A donor in a prolate valley and a magnetic field

The masses along x, y and z are 1, 1 and 2. In effective atomic units H = ½(p_x + A_x)² + ½(p_y + A_y)² + 0.25p_z² − 1/r, with A = 1.5(−y, x, 0) for a field B = 3. Enclose E, the lowest level with L_z = m = 0 and odd parity under z → −z, in the 3D continuum.

Bounds are rounded outwards (lower ones down, upper ones up). Gaps and percentages come from the printed numbers.

Without the attraction the spectrum starts at E₀ = 1.5, the lowest Landau level.

Lowering every inverse mass to 0.5 and dropping the harmonic term leaves a Coulomb level with n = 2, so E ≥ −1/(2·0.5·2²) ≥ −0.2500. The kinetic energy contains 0.25(p_x² + p_y² + p_z²) and 0.25(p_x² + p_y²). Each can take part of the charge, as a Coulomb problem in 3 and 2 dimensions with n ≥ 2 and 1/2. Shares in the ratio 2 : 0.125 give E ≥ −1/4.25 ≥ −0.2353. From above, the trial function r e^(−λr) with nℓ = 2p has ⟨H⟩ = 0.35λ² − 0.5λ + 3.375/λ², and λ = 2 gives E ≤ 1.2438.

To prove E ≥ ε, show that H − ε has no negative eigenvalue. For a share t of the kinetic energy, write H − ε = [t(p² + λ²)/2 − 1/r] + W. The bracket is diagonal in the Sturmians, which are Coulomb functions with the common exponent λ and ⟨1/r⟩ = 1. Its entries are tλn − 1, with n = radial nodes + ℓ + 1, so only the first few are negative. W is a sum of squares ‖Xψ‖². Projecting each Xψ on a few Sturmians can only lower it, and leaves a finite matrix (Bazley–Fox).

Take t = 0.5, λ = 0.74 and ε = 0.613, so that W = 0.25|p_x − ip_y − 1.5i(x − iy)|² + 0.5625(x² + y²) + 0.0001 in this sector, where |X|² means X†X. Drop the last term, which is positive. Let c₁ to c₈ be ψ's coefficients on (nℓ) = 2p, 3p, 4p, 4f, 5p, 5f, 6p, 6f. The bracket is nonnegative on all others, and on these it gives
  −0.26c₁² + 0.11c₂² + 0.48c₃² + 0.48c₄² + 0.85c₅² + 0.85c₆² + 1.22c₇² + 1.22c₈².
Projected on n ≤ 4, the term in |p_x − ip_y − 1.5i(x − iy)|² adds
  6.443(c₁ − 1.774c₂ + 1.269c₃ − 1.622c₄ − 0.3631c₅ + 0.6257c₆ + 0.02659c₇ − 0.04264c₈)²
  + 10.17(c₂ − 2.209c₃ + 0.7595c₄ + 1.649c₅ − 1.771c₆ − 0.4042c₇ + 0.6482c₈)².
The term in x² + y² adds
  8.329(c₁ − (3/2)c₂ + (3√10/10)c₃ − (2√10/5)c₄ − (√5/10)c₅ + (√5/5)c₆)²
  + 14.58(c₂ − (3√10/5)c₃ + (8√10/35)c₄ + (3√5/5)c₅ − (22√5/35)c₆ − (2√35/35)c₇ + (6√10/35)c₈)².
The sum has the diagonal 14.5, 63.9, 120, 44.2, 56.0, 65.7, 4.55, 9.79. Eliminating c₈ down to c₁ gives the pivots 9.79, 1.64, 9.96, 1.73, 13.9, 1.10, 0.685, 0.019. With no negative pivots, E ≥ 0.613.

Now every square is projected on n ≤ N + 1 and ℓ ≤ max ℓ + 1. The upper bound is Rayleigh–Ritz's on n ≤ N, with its own λ, and both are checked in interval arithmetic.
N | max ℓ | functions | λ | t | lower | upper | gap/binding | seconds, given λ
2 | 1 | 1 | 2 | 0.15 | 0.967 | 1.25 | 0.59 | 0.09
3 | 2 | 2 | 2.7 | 0.1 | 0.983 | 1.16 | 0.37 | 0.09
4 | 3 | 4 | 2.3 | 0.11 | 1.0083 | 1.061 | 0.11 | 0.1
6 | 5 | 9 | 2.3 | 0.11 | 1.0158 | 1.0270 | 0.023 | 0.1
8 | 7 | 16 | 3 | 0.08 | 1.01700 | 1.0199 | 0.0060 | 0.1
11 | 10 | 30 | 3 | 0.08 | 1.017270 | 1.01776 | 0.0010 | 0.1
15 | 14 | 56 | 3 | 0.08 | 1.0173110 | 1.017344 | 6.8e-5 | 0.1
21 | 18 | 108 | 4 | 0.05 | 1.01731369 | 1.0173159 | 4.6e-6 | 0.2
29 | 22 | 198 | 5 | 0.034 | 1.01731382 | 1.01731399 | 3.5e-7 | 0.2
The binding energy obeys 0.48268601 ≤ E₀ − E ≤ 0.48268618, and relative gaps use its lower end. The earlier lower bounds fall short of the best upper one by 263% (heaviest mass), 260% (split charge) and 84% (the worked projection).

At N = 15 and ε = 1.0173110, W = 0.46|p_x − ip_y − 1.5i(x − iy)|² + 0.09(x² + y²) + 0.21p_z² + 0.002689. Without the term in |p_x − ip_y − 1.5i(x − iy)|², the bound is 0.956; without x² + y², the bound is 0.960; without p_z², the bound is 0.46.

Keeping only the lowest angular momenta, at N = 15 and the same λ, with t searched afresh:
max ℓ | its weight in ψ at N = 29 (uncertified) | lower | upper
1 | 0.8890 | 0.991 | 1.13
3 | 0.0946 | 1.0125 | 1.044
5 | 0.0137 | 1.01639 | 1.0238
7 | 0.0022 | 1.01712 | 1.0190
9 | 3.8e-4 | 1.017273 | 1.01774

The best Ritz function's moments (uncertified), with the first trial's in brackets, are ⟨1/r⟩ ≈ 0.750 (1.00), ⟨x² + y²⟩ ≈ 0.619 (0.750), ⟨z²⟩ ≈ 2.45 (1.13), ⟨p_x² + p_y²⟩ ≈ 1.62 (1.60) and ⟨p_z²⟩ ≈ 1.04 (2.40).

Varying B:
B | E₀ | binding at least | at most
0.9 | 0.45 | 0.36352 | 0.36353
2.1 | 1.05 | 0.44500 | 0.44501
3 | 1.5 | 0.48268 | 0.48269
4.2 | 2.1 | 0.51949 | 0.51951

The sector's lowest level of H + gp_z² is concave in g, and its slope is the mean ⟨p_z²⟩. So the chords between lower bounds at ±g and E ≤ 1.01731399 enclose that mean.
g | lower at g | lower at −g | mean ≥ | ≤
0.07 | 1.07928382 | 0.92880881 | 0.88 | 1.27
0.007 | 1.02445065 | 1.00992273 | 1.019 | 1.056
0.0008 | 1.01814205 | 1.01648228 | 1.0350 | 1.0397